Two equal rooms joined by two doors

The hard box 0 < x < 8, 0 < y < 8 has a thin hard wall at x = 4, open for 0 < y < 2 and 6 < y < 7. Bound the lowest levels of the continuum −∇².

Bounds, including those on the lowest level's shift, are rounded outwards (lower ones down, upper ones up). Gaps and the shift come from the printed numbers.

Without the wall, the first levels are π²/32 = 0.3084 and 5π²/64 = 0.771063. With the doors shut, the first is 5π²/64 = 0.771063. At energy E, the mode sin qy with q = mπ/8 has κ = √(q² − E), and with unit value at the wall and zero at both ends, its slope drops there by D = 2κ coth 4κ.

Weinstein's method lowers the levels by relaxing ψ = 0 on the wall to the single condition ∫gψ dy = 0. Take g = 12 on (2, 2.25), 6 on (2.25, 5.75), 8 on (5.75, 6), 6 on (7, 7.25) and 1 on (7.25, 8), so that G = ∫g sin qy dy = [12 cos(2q) − 6 cos(9q/4) + 2 cos(23q/4) − 8 cos(6q) + 6 cos(7q) − 5 cos(29q/4) − cos(8q)]/q. At E = 0.736:

m | κ | D | G | G²/D ≤
1 | 0.76275i | −16.793 | 23.7037 | −33.45
2 | 0.3452i | 0.1328 | −0.171 | 0.23
3 | 0.8074 | 1.620 | −4.423 | 12.08
4 | 1.316 | 2.632 | −2.049 | 1.60
5 | 1.766 | 3.532 | −4.0915 | 4.74
6 | 2.1945 | 4.389 | −2.754 | 1.73
7 | 2.6116 | 5.223 | 3.771 | 2.73
8 | 3.022 | 6.044 | −0.730 | 0.09
9 | 3.4286 | 6.857 | 4.827 | 3.40
10 | 3.832 | 7.664 | 0.761 | 0.08

The later terms add at most 5.77, for a total of at most −1. A negative total means that the constraint removes the one level below E, so λ₁ ≥ 0.736. From above, let ψ solve −∇²ψ = Eψ in each room. Across the doors it is piecewise linear, with 0 at the ends and 5 at 1, 6 at 1.5 and 4 at 6.5. Its transform is F = [3 sin(q) + 14 sin(3q/2) − 12 sin(2q) − 8 sin(6q) + 16 sin(13q/2) − 8 sin(7q)]/q². At E = 0.746:

m | κ | D | F | F²D ≤
1 | 0.76928i | −23.83 | 3.9657 | −374.7
2 | 0.359374i | 0.09638 | 3.129 | 1.0
3 | 0.8012 | 1.608 | 7.682 | 94.9
4 | 1.312 | 2.624 | 3.885 | 39.7
5 | 1.7633 | 3.527 | 3.988 | 56.1
6 | 2.192 | 4.384 | 2.259 | 22.4
7 | 2.6097 | 5.219 | −1.683 | 14.8
8 | 3.0205 | 6.041 | 0.203 | 0.3
9 | 3.427 | 6.854 | −2.976 | 60.8
10 | 3.831 | 7.662 | −0.714 | 4.0

The later terms add at most 78.2, for a total of at most −2.5. This has the sign of ∫|∇ψ|² − Eψ², so λ₁ ≤ 0.746. With several functions of each kind the sums become matrices, whose negative eigenvalues count the levels. The first row below starts afresh, with a constant g on each piece of wall and a single hat function in each door, and later rows subdivide these, most finely near the wall's tips. Levels that the first row already fixes to within 0.05% are left out.

functions g, ψ | λ₁ | λ₃ | λ₅ | λ₁'s gap/shift | time
2, 2 | 0.726 to 0.751 | 0.81 to 1.17 | 1.61 to 1.89 | 80% | 0.1 s
9, 6 | 0.7375 to 0.7426 | 1.128 to 1.147 | 1.817 to 1.854 | 16% | 0.1 s
18, 13 | 0.7391 to 0.7405 | 1.136 to 1.142 | 1.837 to 1.845 | 4.5% | 0.2 s
35, 30 | 0.73974 to 0.73986 | 1.138 to 1.140 | 1.841 to 1.842 | 0.38% | 0.3 s

The shift of λ₁ from the shut room is 0.03120 to 0.03133, and the table divides by the first. This shift is also the splitting from the lowest odd state, since that ignores the doors.